Certifying the spin gap of sesquifulvalene in the Pariser–Parr–Pople model

The molecule is C₁₂H₁₀, with the SMILES C1=CC=CC(=C2C=CC=C2)C=C1. Its 12 carbons, numbered in that order, have one π orbital each, and the 13 bonds are 1–2–…–10, 11–12, 1–12, 5–11 and 6–10. The Hamiltonian is H = −t Σ hᵢⱼ + U Σ nᵢ↑nᵢ↓ + Σ Vᵢⱼ(nᵢ − 1)(nⱼ − 1), where hᵢⱼ = Σσ (c†ᵢσ cⱼσ + h.c.) hops along a bond. Here t = 2.4 eV and U = 11.26 eV. The geometry is idealized as flat, with bonds of 1.4 Å, regular rings and radial bonds from the rings; 4–5–6–7 is trans. The last sum has each pair of atoms once. At r Å apart, Vᵢⱼ is Ohno's form U/√(1 + (Ur/14.4)²) rounded to 0.01 eV, which at the shortest distances gives 7.59 eV at 1.40 Å, 5.54 eV at 2.265 Å and 5.35 eV at 2.37 Å.

For 12 π electrons in this finite lattice model, E(S) is the lowest energy with total spin S. Which spin lies lowest, and by how much?

Bounds are rounded outwards (lower ones down, upper ones up). Gaps and ratios come from the rounded numbers.

The Hückel levels are −5.480, −4.543, −3.249, −2.993, −1.483, −1.368, 1.068, 1.135, 3.517, 3.883, 4.325 and 5.189 eV, so 12 free electrons close a shell below a gap of 2.436 eV. Atom by atom, the frontier orbitals are (0.23, 0.23, −0.10, −0.28, −0.06, 0.53, 0.18, −0.43, −0.43, 0.18, −0.28, −0.10) at −1.368 eV and (0.42, −0.42, −0.23, 0.52, 0, 0, 0, 0, 0, 0, −0.52, 0.23) at 1.068 eV. The odd ring on atoms 6, 7, 8, 9 and 10 puts the graph outside Lieb's theorem. The table has the first four of the seven possible spins.

S | multiplets | free electrons | E(S) ≤ (Lanczos vector)
0 | 226,512 | −38.23 | −26.543
1 | 382,239 | −35.80 | −25.548
2 | 196,625 | −33.18 | −22.740
3 | 44,044 | −26.67 | −18.313

The trial states suggest Δ = E(1) − E(0) ≈ 0.995 eV, but a positive lower bound on Δ needs a lower bound on E(1) above −26.543 eV. We minimize ⟨H⟩ over moments for which ⟨A†B⟩ is a positive semidefinite matrix, and verify the dual solution in interval arithmetic. The sector enters as ⟨A†Z⟩ = 0 for Z = Σnᵢ − 12 and the total Sᶻ − S and S⁺, which annihilate a multiplet's top state. Moments are averaged over the symmetry (1↔2, 3↔12, 4↔11, 7↔10, 8↔9). Rung 0 draws A and B from 1, cᵢσ, nᵢ, nᵢ↑nᵢ↓, cᵢ↑cᵢ↓ and the spins Sᵢ, and each later rung adds a family, all together with adjoints, spin-rotated images and i ↔ j.

rung | added | moments | seconds | E(0) ≥ | E(1) ≥ | Δ ≥ | Δ ≤
0 | – | 261 and 474 | 0.4 | −36.886 | −35.713 | −9.170 | 11.338
1 | nᵢ↓cᵢ↑ on the 12 atoms | 364 and 680 | 0.6 | −32.298 | −31.037 | −4.494 | 6.750
2 | c†ᵢσ cⱼσ′ and cᵢσ cⱼσ′ on the 13 bonds | 857 and 1986 | 9.2 | −29.354 | −27.929 | −1.386 | 3.806
3 | Sᶻᵢcⱼ↑ + S⁻ᵢcⱼ↓ on the 13 bonds | 1246 and 2764 | 17 | −28.662 | −27.461 | −0.918 | 3.114
4 | nᵢcⱼ↑ on the 13 bonds | 1890 and 4068 | 44 | −28.175 | −27.128 | −0.585 | 2.627

No rung proves Δ > 0: the last leaves 1.580 eV between the bounds on E(1), which is 1.6 times the expected gap. The differences of each rung's two lower bounds, 1.261, 1.425, 1.201 and 1.047 eV from rung 1 on, are only estimates. At rung 2, a rotation-invariant mixture with only ⟨S²⟩ ≥ 2 has 857 moments and gives E(1) ≥ −29.145 eV, a loss of 1.216 eV. Keeping Sᶻ = 1 but dropping the condition on S⁺ gives −27.933 eV, a loss of 0.004 eV.

Some uncertified moments at rung 4, beside the symmetry-averaged trial states', are:

moment | S = 0, optimum | S = 0, trial | S = 1, optimum | S = 1, trial
⟨Sᶻ₁⟩ | 0.000 | 0.000 | 0.085 | 0.122
⟨Sᶻ₃⟩ | 0.000 | 0.000 | 0.059 | −0.013
⟨Sᶻ₄⟩ | 0.000 | 0.000 | 0.109 | 0.230
⟨Sᶻ₅⟩ | 0.000 | 0.000 | 0.051 | −0.078
⟨Sᶻ₆⟩ | 0.000 | 0.000 | 0.071 | 0.214
⟨Sᶻ₇⟩ | 0.000 | 0.000 | 0.104 | −0.023
⟨Sᶻ₈⟩ | 0.000 | 0.000 | 0.082 | 0.116
⟨h₁₂⟩ | 1.302 | 1.491 | 1.120 | 0.760
⟨h₁,₁₂⟩ | 1.104 | 0.918 | 1.179 | 1.478
⟨h₃₄⟩ | 1.319 | 1.510 | 1.175 | 0.950
⟨h₄₅⟩ | 1.035 | 0.836 | 1.047 | 1.088
⟨h₅₆⟩ | 0.960 | 1.278 | 0.872 | 0.874
⟨h₆₇⟩ | 0.993 | 0.806 | 1.021 | 0.858
⟨h₇₈⟩ | 1.320 | 1.554 | 1.165 | 1.540
⟨h₈₉⟩ | 1.045 | 0.857 | 1.119 | 0.701
electrons per orbital at −1.483 | 1.706 | 1.932 | 1.490 | 1.927
electrons per orbital at −1.368 | 1.635 | 1.578 | 1.443 | 1.019
electrons per orbital at 1.068 | 0.309 | 0.105 | 0.611 | 0.989
electrons per orbital at 1.135 | 0.374 | 0.413 | 0.504 | 0.117

For the plain Hubbard model on the same graph, in units of t, the first rungs give these lower bounds on Δ.

model | E(0) ≤ | E(1) ≤ | difference | rung 1 | rung 2
Hubbard, U = 1t | −13.060 | −12.228 | 0.832 | 0.474 | 0.484
Hubbard, U = 2t | −10.574 | −9.980 | 0.594 | −0.218 | −0.184
Hubbard, U = 4t | −7.049 | −6.809 | 0.240 | −1.086 | −0.997